13 repelling beads joined by 24 springs

Classical beads a to m move in three dimensions. Each of the springs ab, ah, ak, am, bc, bf, bk, cd, cj, de, dj, dm, ef, eg, el, fg, fm, gh, hi, hl, ij, il, im, jk has the energy r²/2, and each of the 78 pairs of beads adds 1/r, r being their distance. Springs can cross. Enclose the lowest energy E₀.

Bounds are rounded outwards (lower ones down, upper ones up), the best c down, and energies in other dimensions up. Unless stated otherwise, gaps come from the printed bounds.

For any w > 0, 1/r ≥ m(w) − wr²/2 with m = (3/2)w^(1/3), and equality at w = 1/r³. Giving each pair a weight w leaves Σ m(w) plus a quadratic form in the positions, with the matrix Ω = L − L(w), where L is the springs' graph Laplacian and L(w) that of the weights. So Ω ⪰ 0 proves E₀ ≥ Σ m(w).

Equal weights. The degrees are 4, 4, 3, 4, 4, 4, 3, 4, 4, 4, 3, 3, 4, and det(λ − L) = λ(λ − 2)²(λ − 4)(λ² − 7λ + 7)(λ² − 9λ + 19)²(λ³ − 15λ² + 71λ − 104). Its lowest nonzero root, 1.2087, must cover the eigenvalue 13w of L(w), so w = 0.09297 (rounded down) and E₀ ≥ 53.00.

Paths. There are 24, 42, 12 pairs at graph distances D = 1, 2, 3. Try w = c/D³. By Cauchy–Schwarz a pair's r² is at most D times the sum of r² along a shortest path, so it loads each spring there by c/D², shared equally among such paths. The loads, divided by c, are
ah bf de ij: 1 + 5/4 + (14/5)/9 = 2.5611
bc el gh jk: 1 + 4/4 + (7/5)/9 = 2.1556
am dm fm im: 1 + 4/4 + (4/5)/9 = 2.0889
ab dj ef hi: 1 + 3/4 + (8/5)/9 = 1.9278
ak cd fg il: 1 + 3/4 + 1/9 = 1.8611
bk cj eg hl: 1 + 2/4 + (7/5)/9 = 1.6556
Loads up to 1 keep Ω ⪰ 0, so c ≈ 0.3905. The unrounded c gives m ≈ 1.0963, 0.5482, 0.3654 and E₀ ≥ 53.72. Testing Ω directly allows c = 0.5371, for 59.74.

Free weights. E is convex in the Gram matrix of the beads, so its minimum in 12 dimensions is easy to find, and its unrounded distances give the best w, here rounded down.
pairs | D | r | w | m | r in 3D
ab dj ef hi | 1 | 1.254 | 0.507 | 1.1961 | 1.27
ah bf de ij | 1 | 1.594 | 0.246 | 0.9399 | 1.63
ak cd fg il | 1 | 1.228 | 0.54 | 1.2215 | 1.23
am dm fm im | 1 | 1.300 | 0.455 | 1.1537 | 1.20
bc el gh jk | 1 | 1.410 | 0.356 | 1.0631 | 1.43
bk cj eg hl | 1 | 1.188 | 0.596 | 1.2623 | 1.20
ac dk fl gi | 2 | 2.255 | 0.0871 | 0.6649 | 2.28
ad fi | 2 | 2.196 | 0.0944 | 0.6830 | 2.26
af ai df di | 2 | 1.748 | 0.187 | 0.8578 | 1.80
ag cf dl ik | 2 | 2.280 | 0.0843 | 0.6577 | 2.32
aj bd ei fh | 2 | 1.846 | 0.159 | 0.8126 | 1.89
al ci dg fk | 2 | 2.514 | 0.0629 | 0.5965 | 2.56
be bh ej hj | 2 | 2.492 | 0.0646 | 0.6019 | 2.58
bg ce hk jl | 2 | 2.620 | 0.0555 | 0.5722 | 2.71
bj eh | 2 | 1.748 | 0.187 | 0.8578 | 1.79
bm em hm jm | 2 | 1.608 | 0.24 | 0.9322 | 1.44
ck gl | 2 | 1.708 | 0.2 | 0.8772 | 1.71
cm gm km lm | 2 | 1.953 | 0.134 | 0.7676 | 1.79
ae bi dh fj | 3 | 2.432 | 0.0695 | 0.6167 | 2.49
bl ch ek gj | 3 | 3.130 | 0.0326 | 0.4792 | 3.22
cg cl gk kl | 3 | 3.294 | 0.0279 | 0.4549 | 3.38
Ω has the diagonal 1.321, 1.422, 0.796, 1.321, 1.422, 1.321, 0.796, 1.422, 1.321, 1.422, 0.796, 0.796, 0.684, and exact elimination finds only the positive pivots 1.32, 1.24, 0.488, 1.00, 0.904, 0.633, 0.170, 0.368, 0.04, 0.01, 0.002, 0.002. So E₀ ≥ 64.23. Weights of 14 digits (0.02 s) give 64.26, and with the best of 150 descents in 3D,
64.26 ≤ E₀ ≤ 64.38.

Relative to the upper bound, the gap is 18% with equal weights, 17% with paths, 7.2% with the best c and 0.19% with free weights. The relaxed optimum spans 4 dimensions (numerically), with Σx² = 14.7, 5.40, 5.40, 0.706 along its principal axes. The trial has Σx² = 15.7, 5.63, 5.63. Of the gap, from unrounded values, 0.9% is the quadratic form Ω, and the tangents lose 99.1%, led by the rows of bm (38.8%), am (22.4%) and cm (18.3%). The best energies found in 1D (89.85) and in 2D (67.85) obey the same bound.